Spin-3/2 Ising model on the body-centred tetragonal lattice, with J₁, J₂, J₃ and D

The infinite body-centred tetragonal lattice consists of the integer points (x, y, z) with all three coordinates even or all odd, with metric R² = x² + y² + 3z². Each site has a doubled spin S = ±1 or ±3, and H = Σ J SᵢSⱼ + Σ D Sᵢ², counting each pair once, with couplings labelled by symmetry class.

class | R² | example | pairs per site
1 | 4 | (0,0,0) to (2,0,0) | 2
2 | 5 | (0,0,0) to (1,1,1) | 4
3 | 8 | (0,0,0) to (2,2,0) | 2

Bound the ground-state energy per site, E₀, for (J₁, J₂, J₃, D) = (3, −3, 2, 7), (3, 3, 1, 2), (10, −8, 3, −2) and (8, 8, 9, 21).

With spatial averages Q = ⟨S²⟩ and C = ⟨SᵢSⱼ⟩, the energy per site is E = 2J₁C₁ + 4J₂C₂ + 2J₃C₃ + DQ. An inequality that holds in every state of a small cluster can be averaged over all the cluster's symmetry images. That makes it a linear constraint on these moments in any configuration, periodic or not. Below, a, b, c, … are the values on a cluster's sites, in order, and brackets give the classes of their pairs. Each step adds a constraint that the last optimum violates, and minimizes E again. The steps were picked from a wider search, with the final certificate known.

For (3, −3, 2, 7), E = 7Q + 6C₁ − 12C₂ + 4C₃. Term by term, E ≥ −191 at the moments (Q, C₁, C₂, C₃) = (1, −9, 9, −9).
On the pair a (0,0,0), b (2,0,0) [in class 1], ⟨(a+b)²⟩ = 2Q + 2C₁, so L₁ = Q + C₁ ≥ 0. It was −8 at the last optimum; now linear programming gives E ≥ −143 at (1, −1, 9, −9).
On (0,0,0), (2,2,0) [in class 3], ⟨(a+b)²⟩ = 2Q + 2C₃, so L₂ = Q + C₃ ≥ 0. It was −8; now E ≥ −135 at (9, −9, 9, −9).
On the triangle a (0,0,0), b (2,0,0), c (1,1,1) [ab in class 1; ac, bc in 2], ⟨(a+b−c)²⟩ = 3Q + 2C₁ − 4C₂ ≥ 1, as the sum is odd, so L₃ = −1 + 3Q + 2C₁ − 4C₂ ≥ 0. It was −28; now E ≥ −51 at (9, −9, 2, −9).
On (0,0,0), (2,0,0), (0,2,0) [ab, ac in 1; bc in 3], (a+b+c)² ≥ 1 gives L₄ = −1 + 3Q + 4C₁ + 2C₃ ≥ 0. It was −28, but (9, −2, 11/2, −9) still reaches −51.
On (0,0,0), (2,2,0), (1,1,1) [ac, bc in 2; ab in 3], (a+b−c)² ≥ 1 gives L₅ = −1 + 3Q − 4C₂ + 2C₃ ≥ 0. It was −14; now E ≥ −97/3 at (9, −13/3, 13/3, −13/3).
On a (0,0,0), b (2,0,0), c (0,2,0), d (2,2,0), e (1,1,1) [ab, ac, bd, cd in 1; ae, be, ce, de in 2; ad, bc in 3], ⟨(a+b+c+d−2e)²⟩ = 8Q + 8C₁ − 16C₂ + 4C₃, so L₆ = 2Q + 2C₁ − 4C₂ + C₃ ≥ 0. It was −37/3; now E ≥ 0 at (3, −1/2, 1/2, −3).
On the sites of L₆, ⟨(a+b+c+d−e)²⟩ = 5Q + 8C₁ − 8C₂ + 4C₃ ≥ 1, so L₇ = −1 + 5Q + 8C₁ − 8C₂ + 4C₃ ≥ 0. It was −6; now E ≥ 1 at (1, 0, 1/2, 0).
The certificate is E − 1 = (1/7)L₃ + (4/7)L₅ + (12/7)L₆ + (2/7)L₇, in which no term is negative. From above, a search of periodic cells suggests S = −1 where x − y ≡ 0, 2 mod 8; otherwise S = +1 (4-site cell). Per cell SᵢSⱼ sums to 0 over 8, 8 over 16 and 0 over 8 pairs, which matches the optimum, so E₀ = 1.
Relative to the ordering energy (a uniformly random configuration’s energy minus this one’s), 35 − 1 = 34, the gap went 565%, 424%, 400%, 153%, 153%, 98%, 2.9%, 0, and dropping one constraint reopens it to 2.9% (L₅), 35% (L₆) or 2.9% (L₇). Dropping just L₃ costs nothing. As C₁ = (1/14)L₃ − (3/14)L₅ − (1/7)L₆ + (1/7)L₇, any configuration within ε of E₀ has −(3/8)ε ≤ C₁ ≤ (1/2)ε.

For (3, 3, 1, 2), E = 2Q + 6C₁ + 12C₂ + 2C₃. With L₁ to L₇, E ≥ −134 at (9, −9, −9, 5).
On the sites of L₃, (a+b+c)² ≥ 1 gives L₈ = −1 + 3Q + 2C₁ + 4C₂ ≥ 0. It was −28; now E ≥ −78 at (9, −2, −11/2, −9).
On the sites of L₅, (a+b+c)² ≥ 1 gives L₉ = −1 + 3Q + 4C₂ + 2C₃ ≥ 0. It was −14; now E ≥ −206/3 at (9, −13/3, −13/3, −13/3).
On the sites of L₅, ab + ac + bc ≥ −9 in all 4³ states, so L₁₀ = 9 + 2C₂ + C₃ ≥ 0. It was −4; now E ≥ −190/3 at (9, −17/3, −11/3, −5/3).
On the tetrahedron a (0,0,0), b (2,0,0), c (1,−1,1), d (1,1,1) [ab, cd in 1; ac, ad, bc, bd in 2], ⟨(a+b+c+d)²⟩ = 4Q + 4C₁ + 8C₂, so L₁₁ = Q + C₁ + 2C₂ ≥ 0. It was −4; now E ≥ −134/3 at (9, −13/3, −7/3, −13/3).
On the sites of L₆, ⟨(a+b+c+d+2e)²⟩ = 8Q + 8C₁ + 16C₂ + 4C₃, so L₁₂ = 2Q + 2C₁ + 4C₂ + C₃ ≥ 0. It was −13/3; now E ≥ −36 at (9, −13/2, −5/4, 0).
The certificate is E + 36 = 2L₁₁ + 2L₁₂ + 4(9 − Q). Take S = −3 where 3x − y ≡ 0, 2 mod 8; otherwise S = +3 (4-site cell). Per cell SᵢSⱼ sums to 0 over 8, −72 over 16 and 0 over 8 pairs, and the moments are (9, 0, −9/2, 0), so E₀ = −36.
Relative to the ordering energy, 10 + 36 = 46, the gap went 213%, 91%, 71%, 59%, 19%, 0, and dropping one constraint reopens it to 17% (L₁₁) or 19% (L₁₂). The simpler choice of S = −3 where x − y ≡ 0 mod 4; otherwise S = +3 (2-site cell) has moments (9, −9, 0, 9), so the certificate's nonzero term is L₁₂ = 9, and it lies 2·9 = 18 above the lower bound.

For (10, −8, 3, −2), E = −2Q + 20C₁ − 32C₂ + 6C₃. With L₁ to L₁₂, E ≥ −202 at (9, −6, 7/2, 8).
On the sites of L₁₁, ⟨(a+b−c−d)²⟩ = 4Q + 4C₁ − 8C₂, so L₁₃ = Q + C₁ − 2C₂ ≥ 0. It was −4; now E ≥ −170 at (9, −2, 7/2, 0).
On a (0,0,0), b (2,0,0), c (0,2,0), d (2,2,0), e (1,1,1), add these lines, whose means follow the arrows:
  ab + ac + bd + cd → 4C₁
  −(ae + be + ce + de) → −4C₂
  ad + bc → 2C₃
Over 4⁵ states the least sum is −18, so L₁₄ = 9 + 2C₁ − 2C₂ + C₃ ≥ 0. It was −2; now E ≥ −162 at (9, 0, 9/2, 0).
The certificate is E + 162 = 2L₆ + 8L₁₃ + 4L₁₄ + 14(9 − Q). Take S = −3 where x − y ≡ 0, 2 mod 8; otherwise S = +3 (4-site cell). Per cell SᵢSⱼ sums to 0 over 8, 72 over 16 and 0 over 8 pairs, which matches the optimum, so E₀ = −162.
Relative to the ordering energy, −10 + 162 = 152, the gap went 26%, 5.3%, 0, and dropping one constraint reopens it to 2.6% (L₆), 21% (L₁₃) or 5.3% (L₁₄). For general couplings the multipliers are 2J₃ − 2J₁ − 2J₂ on L₆, 2J₁ − 4J₃ on L₁₃, 2J₁ + 2J₂ on L₁₄ and −2J₁ − 4J₂ − D on (9 − Q). Varying J₂ alone, the proof holds for −10 ≤ J₂ ≤ −7. Above −7 the structure is beaten by S = −3 where x − y ≡ 0 mod 4; otherwise S = +3 (2-site cell), with moments (9, −9, 0, 9).

For (8, 8, 9, 21), E = 21Q + 16C₁ + 32C₂ + 18C₃. With L₁ to L₁₄, E ≥ −35 at (7, −3/2, −1, −7).
On the sites of L₆, ⟨(a+b+c+d+e)²⟩ = 5Q + 8C₁ + 8C₂ + 4C₃ ≥ 1, so L₁₅ = −1 + 5Q + 8C₁ + 8C₂ + 4C₃ ≥ 0. It was −14; now E ≥ −13 at (19/3, 2/3, −4/3, −19/3).
On a cluster of 4 sites, optimized weights (not listed), checked on all 4⁴ states, give L₁₆ = 3 + 2Q + 3C₂ + 2C₃ ≥ 0. It was −1; now E ≥ −9 at (5, 1/2, −1, −5).
The certificate is E + 9 = L₉ + 2L₁₅ + 4L₁₆. Take S = −1 where y ≡ 0, 2 mod 10; S = +1 for 5, 7; S = −3 for 3, 6, 9; otherwise S = +3 (10-site cell). Per cell SᵢSⱼ sums to 12 over 20, −72 over 40 and −92 over 20 pairs, and the moments are (29/5, 3/5, −9/5, −23/5), so E₀ = −9.
Relative to the ordering energy, 105 + 9 = 114, the gap went 23%, 3.5%, 0, and dropping one constraint reopens it to 2.3% (L₉), 23% (L₁₅) or 3.5% (L₁₆). The simpler choice of S = +1 where y ≡ 0 mod 7; S = −3 for 2, 6; S = +3 for 1, 4; otherwise S = −1 (7-site cell) has moments (39/7, 3/7, −9/7, −33/7), so the certificate's nonzero terms are L₉ = 8/7, L₁₅ = 8/7 and L₁₆ = 6/7, and it lies 8/7 + 2·(8/7) + 4·(6/7) = 48/7 above the lower bound.

The searches whose results were kept took 0.3 s.